A one-dimensional cluster ABCD with contact forces

The real line holds one particle A of mass 1, one particle B of mass 1, one particle C of mass 5 and one particle D of mass 1. H = Σpᵢ²/2mᵢ + Σgᵢⱼδ(xᵢ − xⱼ) over six pairs (ħ = 1), where g(AB) = −3, g(AC) = −4, g(AD) = −2, g(BC) = 1, g(BD) = −2 and g(CD) = −3. Is ABCD stable, and where is the bottom E of its spectrum?

Decimal bounds, including those on the margin of stability, are rounded outwards (lower ones down, upper ones up). Percentages come from the printed bounds.

A pair of reduced mass μ has the cusp exp(−κ|x|), with κ = −μg: κ(AB) = 3 × 1/2 = 3/2, κ(AC) = 4 × 5/6 = 10/3, κ(AD) = 2 × 1/2 = 1, κ(BC) = −1 × 5/6 = −5/6, κ(BD) = 2 × 1/2 = 1 and κ(CD) = 3 × 5/6 = 5/2. So AB is bound at −½ × 3/2 × 3 = −9/4, AC is bound at −½ × 10/3 × 4 = −20/3, AD is bound at −½ × 1 × 2 = −1, BD is bound at −½ × 1 × 2 = −1 and CD is bound at −½ × 5/2 × 3 = −15/4.

Hall–Post: the internal kinetic energy is the sum of the pairs' relative ones with weights (mᵢ + mⱼ)/8, and each weight divides that pair's energy. Dropping the BC repulsion leaves E ≥ −(9/4)/(1/4) − (20/3)/(3/4) − 1/(1/4) − 1/(1/4) − (15/4)/(3/4) = −278/9 ≥ −30.8889.

Barta: E is at least the least Hψ/ψ of any positive ψ. The product ψ of the six cusps cancels every δ, and decays in each gap at the rate a = Σκ of the pairs spanning it. With vᵢ = −∂ᵢ ln ψ/mᵢ, the twelve orderings up to reflection have
ordering | a | v | Hψ/ψ = −Σ½mv² | probability
ABCD | 35/6, 9/2, 9/2 | −35/6, 4/3, 0, 9/2 | −1009/36 | 125/2709
ABDC | 35/6, 9/2, 5 | −35/6, 4/3, −1/2, 1 | −739/36 | 25/602
ACBD | 35/6, 25/6, 9/2 | −35/6, 1/3, −1/3, 9/2 | −989/36 | 15/301
ACDB | 35/6, 25/6, 5/3 | −35/6, 1/3, 5/2, 5/3 | −785/36 | 81/602
ADBC | 35/6, 25/3, 5 | −35/6, −5/2, 10/3, 1 | −1015/36 | 27/1204
ADCB | 35/6, 25/3, 5/3 | −35/6, −5/2, 4/3, 5/3 | −935/36 | 81/1204
BACD | 5/3, 9/2, 9/2 | −5/3, −17/6, 0, 9/2 | −559/36 | 125/774
BADC | 5/3, 9/2, 5 | −5/3, −17/6, −1/2, 1 | −289/36 | 25/172
BCAD | 5/3, 25/3, 9/2 | −5/3, −4/3, 23/6, 9/2 | −839/36 | 15/172
BDAC | 5/3, 25/6, 5 | −5/3, −5/2, −5/6, 1 | −265/36 | 27/172
CABD | 5, 25/6, 9/2 | −1, 5/6, −1/3, 9/2 | −469/36 | 5/86
CBAD | 5, 25/3, 9/2 | −1, −10/3, 23/6, 9/2 | −919/36 | 5/172
The least value, in ADBC, proves E ≥ −1015/36 ≥ −28.1945. The probabilities go as 1/Πa, and averaging gives E ≤ −186275/10836 ≤ −17.1903.

The v need not be a gradient. Squaring ∂ᵢ + mᵢvᵢ proves E ≥ −max Σ½mv² whenever the separation speeds of two neighbours, before and after their exchange, add up to at least −2g: 6 for AB, 8 for AC, 4 for AD, −2 for BC, 4 for BD and 6 for CD. The optimum rounds to this, with v reversed and negated in mirror images.
ordering | v | Σ½mv²
ABCD | −4.74, 1.33, −0.05, 3.7 | 18.9695
ABDC | −5.38, −0.02, −0.98, 1.27 | 18.98485
ACBD | −4.82, 0.27, −0.35, 3.78 | 19.0039
ACDB | −4.88, −0.09, 2.73, 2.6 | 19.0339
ADBC | −4.74, −1.85, 3.11, 0.7 | 19.0061
ADCB | −5.02, −2.07, 1.11, 1.52 | 18.9781
BACD | −3.12, −3.19, 0.43, 4.14 | 18.9873
BADC | −3.87, −3.23, −0.73, 1.56 | 19.05535
BCAD | −1.63, −1.17, 3.21, 4.26 | 18.97655
BDAC | −3.54, −3.07, −1.57, 1.64 | 18.9347
CABD | −1.5, 1.41, 1.27, 4.8 | 18.9455
CBAD | −0.75, −3.21, 2.93, 4.04 | 19.01155
In BACD, for instance, BA has −0.07 + 6.07 = 6 with ABCD, AC has 3.62 + 4.38 = 8 with BCAD and CD has 3.71 + 2.29 = 6 with BADC. Hence E ≥ −19.05535.

For an upper bound, let the rate in a gap depend freely on the two groups that it separates: a = 5.3 for A–BCD, 2.5 for B–ACD, 6.2 for C–ABD, 4.3 for D–ABC, 5.4 for AB–CD, 5 for AC–BD and 7.9 for AD–BC.
ordering | probability, rounded to sum to 1 | v | Σ½mv² | contacts Σga
ABCD | 0.0694 | −5.3, −0.1, 0.22, 4.3 | 23.42 | −15.9 + 5.4 − 12.9 = −23.4
ABDC | 0.0481 | −5.3, −0.1, −0.8, 1.24 | 18.21 | −15.9 − 10.8 − 18.6 = −45.3
ACBD | 0.0749 | −5.3, 0.06, 0.7, 4.3 | 23.54 | −21.2 + 5 − 8.6 = −24.8
ACDB | 0.1289 | −5.3, 0.06, 2.5, 2.5 | 20.30 | −21.2 − 15 − 5 = −41.2
ADBC | 0.0329 | −5.3, −2.6, 1.7, 1.24 | 22.71 | −10.6 − 15.8 + 6.2 = −20.2
ADCB | 0.0816 | −5.3, −2.6, 1.08, 2.5 | 23.47 | −10.6 − 23.7 + 2.5 = −31.8
BACD | 0.1471 | −2.5, −2.9, 0.22, 4.3 | 16.70 | −7.5 − 21.6 − 12.9 = −42
BADC | 0.1020 | −2.5, −2.9, −0.8, 1.24 | 11.49 | −7.5 − 10.8 − 18.6 = −36.9
BCAD | 0.1005 | −2.5, −1.08, 3.6, 4.3 | 21.77 | 2.5 − 31.6 − 8.6 = −37.7
BDAC | 0.1101 | −2.5, −2.5, −1.2, 1.24 | 10.81 | −5 − 10 − 24.8 = −39.8
CABD | 0.0640 | −1.24, 1.2, 0.7, 4.3 | 14.05 | −24.8 − 15 − 8.6 = −48.4
CBAD | 0.0405 | −1.24, −1.7, 3.6, 4.3 | 21.01 | 6.2 − 23.7 − 8.6 = −26.1
The unrounded entries give E ≤ −18.1985, and sums of 3, 8 and 24 such functions give −18.3739, −18.4573 and −18.4794 (0.96 s).

Against E ≤ −18.4794, relative gaps are 67% for Hall–Post, 53% for Barta and 2.8% for the unrounded v, whose bound is −18.9914 (30 ms). Dropping the BC repulsion lowers that to −20.534. Uncertified, the optimum's multipliers (and the trial state) give probability 0.135 (0.147) to BACD, 0.129 (0.134) to ACDB and 0.114 (0.109) to BCAD, the trial state's three likeliest orderings, while ⟨δ⟩ is 2.09 (1.93) for AB, 3.81 (3.77) for AC, 2.39 (2.34) for AD, 1.27 (1.53) for BC, 1.77 (1.72) for BD and 3.15 (3.17) for CD.

The same bound on the fragments gives thresholds of at least −14.1380 for B + ACD, at least −8.9458 for D + ABC, −23/3 for AC + BD, −6 for AB + CD, at least −5.5468 for C + ABD, at least −4.6437 for A + BCD and −1 for AD + BC. So ABCD is stable, by at least 4.3414, or about 23% of |E|.